Spin conditions in density-matrix bounds: BeC at 3.3 Å, (6e, 8o)

The bond is stretched from 1.67 to 3.3 Å. H is the Coulomb Hamiltonian of 6 electrons in the 8 natural orbitals of a CASSCF/STO-3G solution, averaged equally over ³A₂ and ¹B₁, with 2 inner orbitals (2 a₁) kept full. This finite model is defined by its integrals in double precision, and its lower bounds say nothing about the continuum.

Orbitals (C2v labels):
1 (a₁): C 2sσ
2 (a₁): Be 2sσ
3 (b₁): C 2pπ
4 (a₁): C 2pσ
5 (b₂): C 2pπ
6 (a₁): Be 2pσ
7 (b₂), 8 (b₁): Be 2pπ

The determinant Φ with occupations |22101000⟩ and unpaired spins up lies at −51.5507 hartree. E is H's lowest triplet eigenvalue, in millihartree (mEh) from there, and −E will be called the correlation energy. How much does each way of imposing the spin tighten the lower bound, and can the bounds order the triplet and the singlet of this H?

Energy bounds are rounded outwards (lower ones down, upper ones up). The gaps and percentages that follow come from the printed numbers.

⟨H⟩ is linear in the one- and two-electron density matrices (the moments), so its minimum under conditions that every state obeys is a lower bound, here certified in interval arithmetic. The minimizing moments are called the optimum. With annihilators a, occupations n = a†a and their total N, ⟨B†B⟩ ≥ 0 for any linear combination B of monomials aa (D), a†a† (Q) or a†a (G). For aaa (T1) or a†aa (T2), the three-electron terms cancel in ⟨B†B + BB†⟩ ≥ 0. T2′ is ⟨B†B + CC†⟩ ≥ 0, where C is of type a†aa and B adds single annihilators to it.

Full CI (384 ³A₂ functions) gives a state Ψ with the leading weights |22101000⟩ 0.874, |20101002⟩ 0.034, |20101020⟩ 0.034, |20101200⟩ 0.030, |02121000⟩ 0.020, |20111100⟩ 0.0043 and occupations 1.953, 1.791, 1.000, 0.051, 1.000, 0.067, 0.069, 0.069. Another triplet lies at most about 0.037 mEh higher, so an optimum may resemble a mixture of states more than Ψ. Ψ proves E ≤ −72.268 and is numerically exact, so a lower bound's gap to that is its own slack. The lowest singlet (¹B₁, led by |22110000⟩ 0.858, |20110020⟩ 0.033) is at most −1.524, the lowest quintet (⁵A₂, led by |12111000⟩ 0.500, |21101100⟩ 0.254) is at most 35.6 and the lowest septet (⁷B₁, led by |11111010⟩ 0.993, |11101110⟩ 0.0068) is at most 158.7.

With only ⟨X(N − 6)⟩ = 0, for X = 1 or a†a, every spin is admitted. ⟨X(S_z − 1)⟩ = 0 admits every S ≥ 1. ⟨S²⟩ = 2 on spin-averaged moments admits mixtures, such as 2/3 singlet and 1/3 quintet (2/3×0 + 1/3×6 = 2). Those trial states give 2/3×(−1.524) + 1/3×35.6 ≈ 10.9, which is above E, so this mixture does no harm. One can also fix ⟨S²⟩ together with any S_z of the triplet. In the top component, S_z = 1, which is Ψ's and has 4 ↑ and 2 ↓ electrons, ⟨S₋S₊⟩ = 2 − 1×2 = 0, so ⟨XS₊⟩ = 0 as well.

Lower bounds on E, with gaps over the correlation energy:
imposed | moments | DQG | DQG+T1 | DQG+T1+T2′ | seconds | ⟨S²⟩ at DQG
no spin | 352 | −94.7 (31%) | −88.15 (22%) | −73.083 (1.1%) | 0.1/0.2/1.4 | 2.08
S², averaged | 352 | −94.7 (31%) | −88.15 (22%) | −73.081 (1.1%) | 0.09/0.2/1.4 | 2.00
S_z = 1 alone | 876 | −82.22 (14%) | −76.27 (5.5%) | −72.531 (0.36%) | 0.5/1.0/7.2 | 2.29
S², S_z = 0 | 876 | −94.1 (30%) | −87.62 (21%) | −72.927 (0.91%) | 0.4/0.8/6.9 | 2.00
S², S_z = 1, S₊ | 876 | −75.85 (5.0%) | −74.71 (3.4%) | −72.403 (0.19%) | 0.5/1.0/7.9 | 2.00

The top component closes 84% of the averaged DQG gap. In a true triplet, the projection theorem gives that component's n↑, n↓ = n/2 ± 1/2 ⟨s·S⟩ for an orbital with occupation n and spin s. At the DQG optima (uncertified):
orbital | n↑, n↓ in Ψ | top component | averaged n | averaged ⟨s·S⟩ | implied n↑, n↓
1 | 0.977, 0.976 | 0.974, 0.974 | 1.844 | 0.083 | 0.964, 0.881
2 | 0.896, 0.895 | 0.888, 0.882 | 1.792 | −0.018 | 0.887, 0.905
3 | 1.000, 0.000 | 0.722, 0.008 | 0.710 | 0.691 | 0.701, 0.010
4 | 0.025, 0.026 | 0.573, 0.016 | 0.709 | 0.699 | 0.704, 0.005
5 | 1.000, 0.000 | 0.722, 0.008 | 0.710 | 0.691 | 0.701, 0.010
6 | 0.033, 0.033 | 0.044, 0.040 | 0.087 | −0.095 | −0.004, 0.091
7 | 0.035, 0.034 | 0.038, 0.036 | 0.074 | −0.026 | 0.024, 0.050
8 | 0.035, 0.034 | 0.038, 0.036 | 0.074 | −0.026 | 0.024, 0.050
No triplet has n₆↑ = −0.004.

With S_z = 1 alone, the DQG optimum breaks ⟨XS₊⟩ = 0 for X = a†₄↓a₄↑.
term of XS₊ | Ψ | that optimum
a†₁↑a†₄↓a₄↑a₁↓ | 0.000 | 0.014
a†₂↑a†₄↓a₄↑a₂↓ | −0.001 | −0.001
a†₃↑a†₄↓a₄↑a₃↓ | 0.000 | 0.026
n₄↓ − n₄↑n₄↓ | 0.003 | 0.028
a†₄↓a†₅↑a₅↓a₄↑ | 0.000 | 0.026
a†₄↓a†₆↑a₆↓a₄↑ | −0.002 | −0.003
a†₄↓a†₇↑a₇↓a₄↑ | 0.000 | 0.000
a†₄↓a†₈↑a₈↓a₄↑ | 0.000 | 0.000
sum | 0.000 | 0.090

Even in the top component, the DQG optimum violates T1, for example on orbitals 1 [C 2sσ] and 3, 5 [C 2pπ]. Take B₁ = a₅↑a₃↓a₁↓ and B₂ = a₅↓a₃↑a₁↓ (braces are anticommutators).
rounded mean of | Ψ | DQG
{B₁†, B₁} = n₁↓n₃↓n₅↑ + (1−n₁↓)(1−n₃↓)(1−n₅↑) = 1 − n₁↓ − n₃↓ − n₅↑ + n₁↓n₃↓ + n₁↓n₅↑ + n₃↓n₅↑ | 0.0002 | 0.0008
{B₂†, B₂} = n₁↓n₃↑n₅↓ + (1−n₁↓)(1−n₃↑)(1−n₅↓) | 0.0002 | 0.0008
{B₁†, B₂} = [n₁↓ + (1−n₁↓)]a†₃↓a†₅↑a₅↓a₃↑ = a†₃↓a†₅↑a₅↓a₃↑ | 0.0001 | 0.0041
In the last column the cross term's size exceeds the Cauchy–Schwarz limit √(0.0008×0.0008) = 0.0008. For B = B₁ − B₂, ⟨B†B + BB†⟩ = 0.0008 + 0.0008 − 2×0.0041 = −0.0066, against 0.0002 in Ψ. Alone, this 2×2 block gives E ≥ −75.81, closing 1.1% of the gap.

There too, the DQG optimum violates T2, for example on orbitals 3 [C 2pπ] and 7, 8 [Be 2pπ]. Take B₁ = a†₈↓a₇↓a₃↑ and B₂ = a†₇↑a₈↑a₃↑.
rounded mean of | Ψ | DQG
{B₁†, B₁} = n₃↑n₇↓(1−n₈↓) + (1−n₃↑)(1−n₇↓)n₈↓ = n₈↓ + n₃↑n₇↓ − n₃↑n₈↓ − n₇↓n₈↓ | 0.034 | 0.043
{B₂†, B₂} = n₃↑(1−n₇↑)n₈↑ + (1−n₃↑)n₇↑(1−n₈↑) | 0.034 | 0.009
{B₁†, B₂} = [n₃↑ + (1−n₃↑)]a†₇↑a†₇↓a₈↓a₈↑ = a†₇↑a†₇↓a₈↓a₈↑ | 0.034 | 0.035
In the last column the cross term's size exceeds the Cauchy–Schwarz limit √(0.043×0.009) = 0.020. For B = B₁ − B₂, ⟨B†B + BB†⟩ = 0.043 + 0.009 − 2×0.035 = −0.018, against 0.000 in Ψ. Alone, this 2×2 block gains next to nothing.

With averaged moments, the DQG optimum violates T1, for example on orbitals 1 [C 2sσ] and 3, 5 [C 2pπ]. Take B₁ = a₅↓a₃↑a₁↑ and B₂ = a₅↑a₃↓a₁↑.
rounded mean of | averaged Ψ | DQG
{B₁†, B₁} = n₁↑n₃↑n₅↓ + (1−n₁↑)(1−n₃↑)(1−n₅↓) = 1 − n₁↑ − n₃↑ − n₅↓ + n₁↑n₃↑ + n₁↑n₅↓ + n₃↑n₅↓ | 0.167 | 0.050
{B₂†, B₂} = n₁↑n₃↓n₅↑ + (1−n₁↑)(1−n₃↓)(1−n₅↑) | 0.167 | 0.050
{B₁†, B₂} = [n₁↑ + (1−n₁↑)]a†₃↑a†₅↓a₅↑a₃↓ = a†₃↑a†₅↓a₅↑a₃↓ | 0.167 | 0.069
In the last column the cross term's size exceeds the Cauchy–Schwarz limit √(0.050×0.050) = 0.050. For B = B₁ − B₂, ⟨B†B + BB†⟩ = 0.050 + 0.050 − 2×0.069 = −0.038, against 0.000 in the averaged Ψ.

The singlet is bounded with averaged moments and ⟨S²⟩ = 0. With the top component's bounds and the two trial energies, that encloses its height above the triplet.
conditions | singlet ≥ | at least | at most
DQG | −12.66 | −12.66 − (−72.268) = 59.608 | −1.524 − (−75.85) = 74.326
DQG+T1 | −11.19 | −11.19 − (−72.268) = 61.078 | −1.524 − (−74.71) = 73.186
DQG+T1+T2′ | −2.808 | −2.808 − (−72.268) = 69.460 | −1.524 − (−72.403) = 70.879
DQG proves that the triplet is the lower of the two in these orbitals, and the last rung pins the splitting to a width of 1.419, or 2.0% of the trial energies' difference.